Rydberg blockade on a king's graph with vacancies (19 atoms), at detuning Δ = −1

19 atoms sit on a square grid of spacing 1 (dots are empty):
  1  2  3  4  .  5
  .  6  7  8  .  9
  . 10 11 12 13 14
 15 16 17  . 18 19
A radius of 1.6 blockades 42 pairs. No such pair may be doubly excited. In units of half the Rabi frequency, H = −Σ σˣᵢ − Δk on the allowed configurations, where k counts excited atoms and Δ = −1. Bound the lowest energy E₀.

Bounds, including those on Hψ/ψ, ⟨k⟩ and the cliques' levels, are rounded outwards (lower ones down, upper ones up). Widths come from the printed bounds.

Keeping the blockade only inside the cliques {1,2,6}, {3,4,7,8}, {5,9}, {10,15,16}, {11,12,17}, {13,14,18,19} enlarges the space, which can only lower the energy. Each clique is then a superatom whose drive grows as √size, with lowest level −(−1 + √(1 + 4×4))/2 > −1.562, −(−1 + √(1 + 4×3))/2 > −1.303 and −(−1 + √(1 + 4×2))/2 = −1, so E₀ ≥ −2×1.562 − 3×1.303 − 1 = −8.033.

Off-diagonal elements are ≤ 0, so E₀ ≥ min Hψ/ψ for any ψ > 0 (Barta). The N(k) configurations with k excitations leave at most F(k) atoms free to be excited. Take ψ = 0.43ᵏ. Then Hψ/ψ (last column) is lowest for an excited set that leaves the most free:
k | N | such a set | its free atoms | F | −k/0.43 + k − 0.43F ≥
0 | 1 | {} | {1…19} | 19 | −8.17
1 | 19 | {5} | {1,2,3,4,6,7,8,10…19} | 17 | −8.64
2 | 129 | {1,5} | {3,4,7,8,10…19} | 14 | −8.68
3 | 400 | {1,5,15} | {3,4,7,8,11,12,13,14,17,18,19} | 11 | −8.71
4 | 597 | {1,5,15,17} | {3,4,7,8,13,14,18,19} | 8 | −8.75
5 | 407 | {1,3,5,11,15} | {13,14,18,19} | 4 | −8.35
6 | 96 | {1,3,5,10,12,14} | {} | 0 | −7.96
So this ψ gives E₀ ≥ −8.75. From above, ψ = 0.4ᵏ weights the rows by N×0.16ᵏ ≈ 1, 3.04, 3.30, 1.64, 0.391, 0.0427, 0.00161. The unrounded weights give ⟨k⟩ ≥ 1.736, so E₀ ≤ −(−1 + 2/0.4)⟨k⟩ ≤ −6.94.

Now let ψ be any function of k. Barta gives E₀ ≥ −8.65 if every ratio r(k) = ψ(k+1)/ψ(k) has F(k)r(k) ≤ 8.65 + k − k/r(k−1). Rounding each down:
  r(0) = 8.65/19 → 0.455
  r(1) = (8.65 + 1 − 1/0.455)/17 → 0.438
  r(2) = (8.65 + 2 − 2/0.438)/14 → 0.434
  r(3) = (8.65 + 3 − 3/0.434)/11 → 0.43
  r(4) = (8.65 + 4 − 4/0.43)/8 → 0.418
  r(5) = (8.65 + 5 − 5/0.418)/4 → 0.422
and finally 8.65 + 6 − 6/0.422 ≈ 0.43 ≥ 0. This is a tridiagonal eigenproblem with squared off-diagonals (k+1)F(k) = 19, 34, 42, 44, 40, 24. Rayleigh's upper bound replaces F(k) by its mean (k+1)N(k+1)/N(k), giving 19, 2²×129/19 ≈ 27.2, 3²×400/129 ≈ 27.9, 4²×597/400 ≈ 23.9, 5²×407/597 ≈ 17.0, 6²×96/407 ≈ 8.49.

Barta's and Rayleigh's bounds, each optimized separately, with parameters counted after symmetry and widths relative to the 7.0913 that driving provably gains:
  ψ(k), from the two tridiagonal eigenvalues (6 parameters): [−8.6417, −6.9556], 24%
  a factor per excited atom (19 parameters): [−7.9327, −7.0798], 12%
  × a function of k (24 parameters): [−7.5960, −7.0818], 7.3%
  × a factor per free atom (38 parameters, 0.5 s): [−7.1506, −7.0910], 0.84%
  × pair factors at distance 2 in the blockade graph (81 parameters, 2 s): [−7.1225, −7.0911], 0.44%
  eigenvector (all 1649 configurations): [−7.0914, −7.0913]

Elsewhere ψ(k) gives [−4.22, −3.78] at Δ = −4, [−11.44, −8.99] at Δ = 0, [−19.21, −15.91] at Δ = 2 and [−121.19, −120.42] at Δ = 20. For large Δ the ends approach −6Δ − 24/Δ and −6Δ − 8.49/Δ.